Stability against breakup of charges (−3, −2, +4, +1) of masses (3, 2, 1, 1) in a plane

Four point charges move in a continuous plane, with H = Σ pᵢ²/2mᵢ + Σᵢ<ⱼ qᵢqⱼ/rᵢⱼ and ħ = 1. Particles 1 to 4 have charges −3, −2, +4, +1 and masses 3, 2, 1, 1. E is the bottom of the spectrum, at zero total momentum. Labels such as 13 name groups of particles. Is there a bound state, and by how much?

All bounds are rounded outwards (lower ones down, upper ones up). Percentages come from the printed numbers and, except the first trial function's, are rounded down.

By the HVZ theorem the continuum starts at the lowest breakup into two fragments. A trial energy proves binding only against lower bounds on those. A fragment with no attraction counts as 0, and a pair with attraction −g/r and ν = 1/mᵢ + 1/mⱼ has −2g²/ν. Triples are bounded below by a verified local energy (Barta) or by their pairs. Upper bounds come from Gaussians or from their own breakups. Rounded outwards:
13: g = 12, ν = 4/3, energy −216
14: g = 3, ν = 4/3, energy −13.5
23: g = 8, ν = 1.5, energy [−85.334, −85.333]
24: g = 2, ν = 1.5, energy [−5.334, −5.333]
123: [−234.438, −232.811], at least 7.7% below its pair 13
124: [−13.525, −13.500], not shown to be below its pair 14
134: [−216.379, −216.000], not shown to be below its pair 13
234: [−85.458, −85.333], not shown to be below its pair 23

The breakups are:
fragments | their charges | energy
123 + 4 | −1, +1 | [−234.438, −232.811]
13 + 24 | +1, −1 | [−221.334, −221.333]
134 + 2 | +2, −2 | [−216.379, −216.000]
14 + 23 | −2, +2 | [−98.834, −98.833]
234 + 1 | +3, −3 | [−85.458, −85.333]
124 + 3 | −4, +4 | [−13.525, −13.500]
12 + 34 | −5, +5 | 0
The lowest is 123 + 4. If the lowest breakup has oppositely charged fragments, their 1/r tail binds them. Here every breakup is of that type. So the system is bound whatever a trial function gives.

A first trial function is exp(−Σ aᵢⱼrᵢⱼ²), with a₁₃ = 130, a₁₄ = 0.66, a₂₃ = 2.7, a₂₄ = 1.6 and the rest zero. Its kinetic energy is Σaν ≈ (130 × 4/3 + 0.66 × 4/3 + 2.7 × 1.5 + 1.6 × 1.5) ≈ 180.7. Each ⟨1/r⟩ is √(2π/Ω), where Ω is the pair's resistance in a network of conductances aᵢⱼ: Ω₁₂ = 0.3213, Ω₁₃ = 0.007669, Ω₁₄ = 0.6035, Ω₂₃ = 0.3159, Ω₂₄ = 0.4699, Ω₃₄ = 0.6019. The potential energy is 6 × 4.422 − 12 × 28.62 − 3 × 3.227 − 8 × 4.460 − 2 × 3.657 + 4 × 3.231 ≈ −356.7. The total, about −176.0, is 25% short of −234.438.

Sums of such Gaussians, with every aᵢⱼ locally optimized as a random search adds terms, under a growing cap on their widths, give in ball arithmetic the upper bounds U. Margins are relative, and rounded down.
Gaussians | U | margin below −234.438 | below −232.811 (no proof) | seconds
1 | −178.4 | −24.0% | −23.4% | 0.04
3 | −221.9 | −5.35% | −4.69% | 0.1
8 | −232.1 | −0.998% | −0.306% | 0.4
20 | −234.142 | −0.127% | 0.571% | 1.3
60 | −234.844 | 0.173% | 0.873% | 3.6
200 | −234.925 | 0.207% | 0.908% | 15

U first passes −234.438 with 60 Gaussians. The system is bound, by at least 0.487. A separate splitting of H into triples gives E ≥ −239.57, so the binding energy is at most 6.76.

In the last trial state (⟨1/r⟩ is rounded so as to raise the energy, and ⟨r⟩ is uncertified):
pairs | qᵢqⱼ | ⟨1/r⟩ | ⟨r⟩ | ⟨r⟩ of the pair alone
12 | +6 | 10.512 | 0.157 | –
13 | −12 | 34.903 | 0.0580 | 0.0556
14 | −3 | 3.6430 | 0.523 | 0.222
23 | −8 | 13.642 | 0.152 | 0.0938
24 | −2 | 3.9589 | 0.515 | 0.375
34 | +4 | 3.4766 | 0.525 | –